Cutting coumarin into fragments: lower bounds in the Hubbard model

The molecule is C₉H₆O₂, with the SMILES O=C1C=CC2=CC=CC=C2O1. Its 11 heavy atoms, numbered in that order, have one π orbital each, and the 12 bonds are 1–2–…–11, 2–11 and 5–10. The Hamiltonian is H = −t Σ hᵢⱼ + Σ εᵢnᵢ + U Σ nᵢ↑nᵢ↓, where hᵢⱼ = Σσ (c†ᵢσ cⱼσ + h.c.) hops along a bond. Here t = 1 and U = 6, so energies are in units of t. The site energy εᵢ is −1 on oxygen 1, −5 on oxygen 11, and 0 elsewhere.

We bound E₀, the lowest energy of this finite lattice model with 12 π electrons, using interacting pieces of at most six atoms.

Bounds are rounded outwards (lower ones down, upper ones up). Gaps and percentages come from the printed numbers.

From above, the best determinant found, which breaks spin symmetry with |n↑ − n↓| up to 0.93, gives −8.627 and a Lanczos vector of spin 0 over 213,444 determinants gives E₀ ≤ −9.733, with a hopping energy of −8.82. For a lower bound, put xᵢ = nᵢ − 1 and qᵢ = xᵢ²/2. Since Σxᵢ = 1, the on-site terms equal 6Σqᵢ − x₁ − 5x₁₁ − 3, and any multiple μ(Σxᵢ − 1) can be subtracted. If H is cut into pieces, E₀ is at least the sum of their lowest eigenvalues, each taken over all electron numbers N and spins S (Anderson's bound).

Start with the hexagons with linking pieces. A linking piece is a bond that those rings miss, with its neighbours if that makes at most six. Each term is shared equally among those of the three pieces that contain it. Here μ = 0, which leaves a constant of −3.

piece | how many | N, S | energy ≥
−h₁₂ − (1/2)(h₂₃ + h₂,₁₁) + 6q₁ + 3(q₂ + q₃ + q₁₁) − x₁ − (5/2)x₁₁ | 1 | 5, 1/2 | −1.980
−(1/2)(h₂₃ + h₂,₁₁ + h₅,₁₀) − (h₃₄ + h₄₅ + h₁₀,₁₁) + 3(q₂ + q₃ + q₅ + q₁₀ + q₁₁) + 6q₄ − (5/2)x₁₁ | 1 | 6, 0 | −3.070
−(h₅₆ + h₆₇ + h₇₈ + h₈₉ + h₉,₁₀) − (1/2)h₅,₁₀ + 3(q₅ + q₁₀) + 6(q₆ + q₇ + q₈ + q₉) | 1 | 6, 0 | −2.727

So E₀ ≥ −3 − 1.980 − 3.070 − 2.727 = −10.777. The pieces' ground states disagree: ⟨h₂₃⟩ is 0.45 in {1, 2, 3, 11} but 0.96 in {2, 3, 4, 5, 10, 11} (the trial state has 0.56), and ⟨q₁₁⟩ is 0.223 in {2, 3, 4, 5, 10, 11} but 0.481 in {1, 2, 3, 11} (the trial state has 0.458). Moving a little of a term to the piece where it contributes the higher energy raises the sum.

The next table tunes the shares, then adds a free-electron piece that spans the whole graph (its minimum is −Σ|one-electron levels|), and then lets overlapping pieces trade terms Sᵢ·Sⱼ, xᵢxⱼ and longer hops that cancel in the sum. Each entry has its own tuned μ. A piece that lies inside a larger one is dropped.

pieces | how many | atoms in each | equal | tuned | free piece | trades | gap/hopping energy | seconds
bonds | 12 | 2 | −16.360 | −16.089 | −14.657 | −14.657 | 56% | 2.9
stars (an atom and its neighbours) | 10 | 3–4 | −12.032 | −10.840 | −10.840 | −10.730 | 11% | 5.6
connected triples | 16 | 3 | −12.716 | −11.459 | −11.459 | −11.406 | 19% | 8.2
hexagons with linking pieces | 3 | 4–6 | −10.702 | −10.352 | −10.352 | −10.323 | 6.7% | 11
connected sets of four | 23 | 4 | −12.241 | −10.590 | −10.590 | −10.342 | 6.9% | 34
bonds with all their neighbours | 11 | 4–6 | −11.649 | −10.337 | −10.337 | −10.169 | 4.9% | 29

For the bonds with all their neighbours, the three steps remove 68%, 0% and 9% of the equal shares' gap.

Here is a whole certificate on the bonds with all their neighbours, with the shares from the column “tuned” rounded. Here μ = 0.17, which leaves a constant of −2.83. A piece's slack is its mean in the trial state less its bound.

piece | copies | N, S | energy ≥ | slack
−0.59h₁₂ − 0.68h₂₃ − 0.34h₂,₁₁ − 0.36h₃₄ + 3.6q₁ + 3.33q₂ + 4.24q₃ + 0.05q₄ + 0.96q₁₁ − 0.63x₁ + 0.02(x₂ + x₃) + 0.08x₄ − 0.5x₁₁ | 1 | 5, 1/2 | −0.904 | 0.048
−0.41h₁₂ − 0.23h₂₃ − 0.64h₂,₁₁ − 0.42h₁₀,₁₁ + 2.4q₁ + 2.61q₂ + 0.01q₃ + 2.74q₁₁ − 0.54x₁ − 0.16x₂ − 0.01x₃ − 0.11x₁₀ − 3.21x₁₁ | 1 | 7, 1/2 | −2.427 | 0.049
−0.09h₂₃ − 0.24h₃₄ − 0.11h₄₅ + 0.06q₂ + 1.26q₃ + 1.41q₄ + 0.04q₅ − 0.03(x₂ + x₅) − 0.06x₃ − 0.07x₄ | 1 | 4, 0 | −0.211 | 0.030
−0.02h₂,₁₁ − 0.01(h₅,₁₀ + h₉,₁₀) − 0.03h₁₀,₁₁ + 0.02q₉ + 0.13q₁₀ + 0.2q₁₁ − 0.18x₁₁ | 1 | 5, 1/2 | −0.106 | 0.008
−0.4h₃₄ − 0.61h₄₅ − 0.28h₅₆ − 0.26h₅,₁₀ + 0.49q₃ + 4.27q₄ + 2.76q₅ + 0.39q₆ + 0.17q₁₀ − 0.12x₃ − 0.21x₄ − 0.19x₅ − 0.08x₆ − 0.07x₁₀ | 1 | 5, 1/2 | −0.728 | 0.115
−0.08(h₄₅ + h₅,₁₀) − 0.19h₅₆ − 0.11h₆₇ + 0.09(q₄ + q₇) + 0.89q₅ + 1.23q₆ + 0.07q₁₀ − 0.03x₄ − 0.06x₅ − 0.04x₆ − 0.02(x₇ + x₁₀) | 1 | 5, 1/2 | −0.215 | 0.033
−0.2h₄₅ − 0.23h₅₆ − 0.44h₅,₁₀ − 0.21h₉,₁₀ − 0.25h₁₀,₁₁ + 0.18q₄ + 2.32q₅ + 0.3q₆ + 0.33q₉ + 2.58q₁₀ + 0.94q₁₁ + 0.06x₄ + 0.01x₅ + 0.07(x₆ + x₁₀) + 0.12x₉ − 0.56x₁₁ | 1 | 7, 1/2 | −0.634 | 0.084
−0.3h₅₆ − 0.69h₆₇ − 0.37h₇₈ − 0.17q₅ + 3.85q₆ + 3.65q₇ + 0.65q₈ − 0.01x₆ + 0.03x₇ | 1 | 4, 0 | −0.683 | 0.078
−0.21h₅,₁₀ − 0.36h₈₉ − 0.6h₉,₁₀ − 0.3h₁₀,₁₁ + 0.16q₅ + 0.44q₈ + 3.54q₉ + 2.95q₁₀ + 1.16q₁₁ + 0.1x₅ + 0.07x₈ − 0.02x₉ + 0.04x₁₀ − 0.72x₁₁ | 1 | 5, 1/2 | −0.790 | 0.089
−0.2h₆₇ − 0.42h₇₈ − 0.23h₈₉ + 0.23q₆ + 2.07q₇ + 2.5q₈ + 0.14q₉ − 0.11(x₆ + x₉) − 0.1x₇ − 0.13x₈ | 1 | 5, 1/2 | −0.434 | 0.050
−0.21h₇₈ − 0.41h₈₉ − 0.18h₉,₁₀ + 0.19q₇ + 2.41q₈ + 1.97q₉ + 0.1q₁₀ − 0.08(x₇ + x₁₀) − 0.11x₈ − 0.16x₉ | 1 | 5, 1/2 | −0.406 | 0.049

So E₀ ≥ −2.83 − 0.904 − 2.427 − 0.211 − 0.106 − 0.728 − 0.215 − 0.634 − 0.683 − 0.790 − 0.434 − 0.406 = −10.368. The slacks add up to 0.633, which is this certificate's gap up to rounding, and 18% of that lies in the piece on {3, 4, 5, 6, 10}. The best entry in the table of all the cuts gives −10.169 ≤ E₀ ≤ −9.733.